Ground-state bootstrap of a Kerr oscillator and one linear mode with one-photon driving

Bosonic modes a and b have, with no cut-off on the number of quanta,
  H = a†²a² − 3a†a + 0.25(a† + a) + b†b + 0.25(a†b† + ab).
Bound its lowest eigenvalue E₀ on both sides.

Bounds, including derived ones, are rounded outwards (lower ones down, upper ones up). Widths and growth factors come from the printed numbers, and keep two significant digits.

Means are taken in a ground state, averaged over complex conjugation, so they are real. The equations of motion are
  [a, H] = 2a†a² − 3a + 0.25b† + 0.25
  [b, H] = 0.25a† + b
Stationarity, ⟨[O, H]⟩ = 0, gives
  O = a: 2⟨a†a²⟩ − 3⟨a⟩ + 0.25⟨b⟩ + 0.25 = 0
  O = b: 0.25⟨a⟩ + ⟨b⟩ = 0
  O = a²: 4⟨a†a³⟩ − 4⟨a²⟩ + 0.5⟨b†a⟩ + 0.5⟨a⟩ = 0
  O = a†b: −2⟨a†b†a²⟩ + 0.25⟨a²⟩ + 4⟨b†a⟩ − 0.25⟨b²⟩ − 0.25⟨b⟩ = 0
  O = ab: 2⟨a†a²b⟩ + 0.25⟨a†a⟩ − 2⟨ab⟩ + 0.25⟨b†b⟩ + 0.25⟨b⟩ + 0.25 = 0
No operator lowers the ground energy, so ⟨O†[H, O]⟩ ≥ 0:
  O = a: −2⟨a†²a²⟩ + 3⟨a†a⟩ − 0.25⟨ab⟩ − 0.25⟨a⟩ ≥ 0
  O = a†: 2⟨a†²a²⟩ + ⟨a†a⟩ + 0.25⟨ab⟩ + 0.25⟨a⟩ − 3 ≥ 0
  O = b: −0.25⟨ab⟩ − ⟨b†b⟩ ≥ 0
  O = b†: 0.25⟨ab⟩ + ⟨b†b⟩ + 1 ≥ 0
  O = a†a: −0.25⟨ab⟩ − 0.25⟨a⟩ ≥ 0
  O = a†b: 2⟨a†²b†a²b⟩ − 0.25⟨a†a²b⟩ + 0.25⟨b†ab²⟩ + 0.25⟨b†ab⟩ − 0.5⟨ab⟩ − 4⟨b†b⟩ ≥ 0

For a short certificate, H equals −4.5 + v†Gv, where the positive pivots of G's Gaussian elimination show that it is a sum of squares:
  v = (b, a†a, b†, a, a†, 1), G = [0.96445, 0.1683, 0, 0.02024, 0.2132, −0.356; 0.1683, 1, −0.1683, −0.1734, 0.1734, −2.073; 0, −0.1683, 0.03555, 0.0368, −0.02024, 0.356; 0.02024, −0.1734, 0.0368, 0.06388, 0, 0.405; 0.2132, 0.1734, −0.02024, 0, 0.08212, −0.3284; −0.356, −2.073, 0.356, 0.405, −0.3284, 4.38233], pivots ≈ 0.96, 0.97, 0.0064, 0.025, 0.0025, 0.015
So E₀ ≥ −4.5.

By themselves, squares O†O with O above weight 2 add nothing, since their leading terms can't cancel. They count in the rows that impose both ⟨O†O⟩ ≥ 0 and ⟨O†[H, O]⟩ ≥ 0. The weights are 1 for a and 2 for b. The table has the least and greatest ⟨H⟩ that the constraints allow, for all O up to a weight, from exactly checked semidefinite duals. The width between them is relative to 1.39, the best upper bound's gain over the best coherent state, whose energy is about −2.973.

constraints | free moments | lower | upper | width | seconds
squares only | 16 | −4.421 | none | — | 0.02
both, weight 2 | 14 | −4.421 | −1.73 | 1.9 | 0.05
both, weight 3 | 33 | −4.386 | −4.10 | 0.21 | 0.4
both, weight 4 | 60 | −4.365286 | −4.3615 | 0.0027 | 0.6
both, weight 5 | 102 | −4.36525375 | −4.36525343 | 2.3×10⁻⁷ | 5

A trial state with 30 oscillator states a mode gives E₀ ≤ −4.36525374. With constraints left out at weight 4, each bound's distance from the opposite end of the best interval, [−4.36525375, −4.36525374], grows by the factor in brackets:

restriction | lower | upper
O above weight 2 only annihilates | −4.411 (×1400) | −1.73 (×700)
O above weight 2 has at most one creation operator | −4.36542 (×5.2) | −4.322 (×12)
no O above weight 2 mixes modes | −4.36614 (×27) | −4.277 (×24)
⟨O†O⟩ only to weight 3 | −4.36566 (×13) | −4.308 (×15)

With ⟨H⟩ at most the trial state's energy, the constraints bound other means, beside uncertified values.

mean of | certified at weight 4 | an optimum with squares only
a†a | [2.0722, 2.0734] | 2.07
b†b | [0.07579, 0.07587] | 0.12
a†²a² | [2.4482, 2.4516] | 2.40
a† + a | [−1.81924, −1.81889] | −1.72
a†² + a² | [0.76850, 0.76865] | 0.31
a†b + b†a | [−0.29763, −0.29756] | −0.30
a†b† + ab | [−0.87130, −0.87081] | −1.20
a†b†ab | [0.20414, 0.20432] | not fixed

The best coherent state, rounded to a = −1.3 and b = 0.3, gives E₀ ≤ −2.968. On the Fock states |1, 0⟩, |2, 0⟩, |2, 1⟩, |3, 0⟩, |3, 1⟩,
  H = [−3, 0.25√2, 0.25√2, 0, 0; 0.25√2, −4, 0, 0.25√3, 0.25√3; 0.25√2, 0, −3, 0, 0.25√3; 0, 0.25√3, 0, −3, 0; 0, 0.25√3, 0.25√3, 0, −2],
and the vector (−0.3, 1, 0.15, −0.32, −0.21) gives E₀ ≤ −4.339. The ratio ⟨a†²a²⟩/⟨a†a⟩² is in [0.5694, 0.5710], so the number distribution is narrower than Poisson's. The covariance of a†a and b†b is positive, in [0.04683, 0.04727].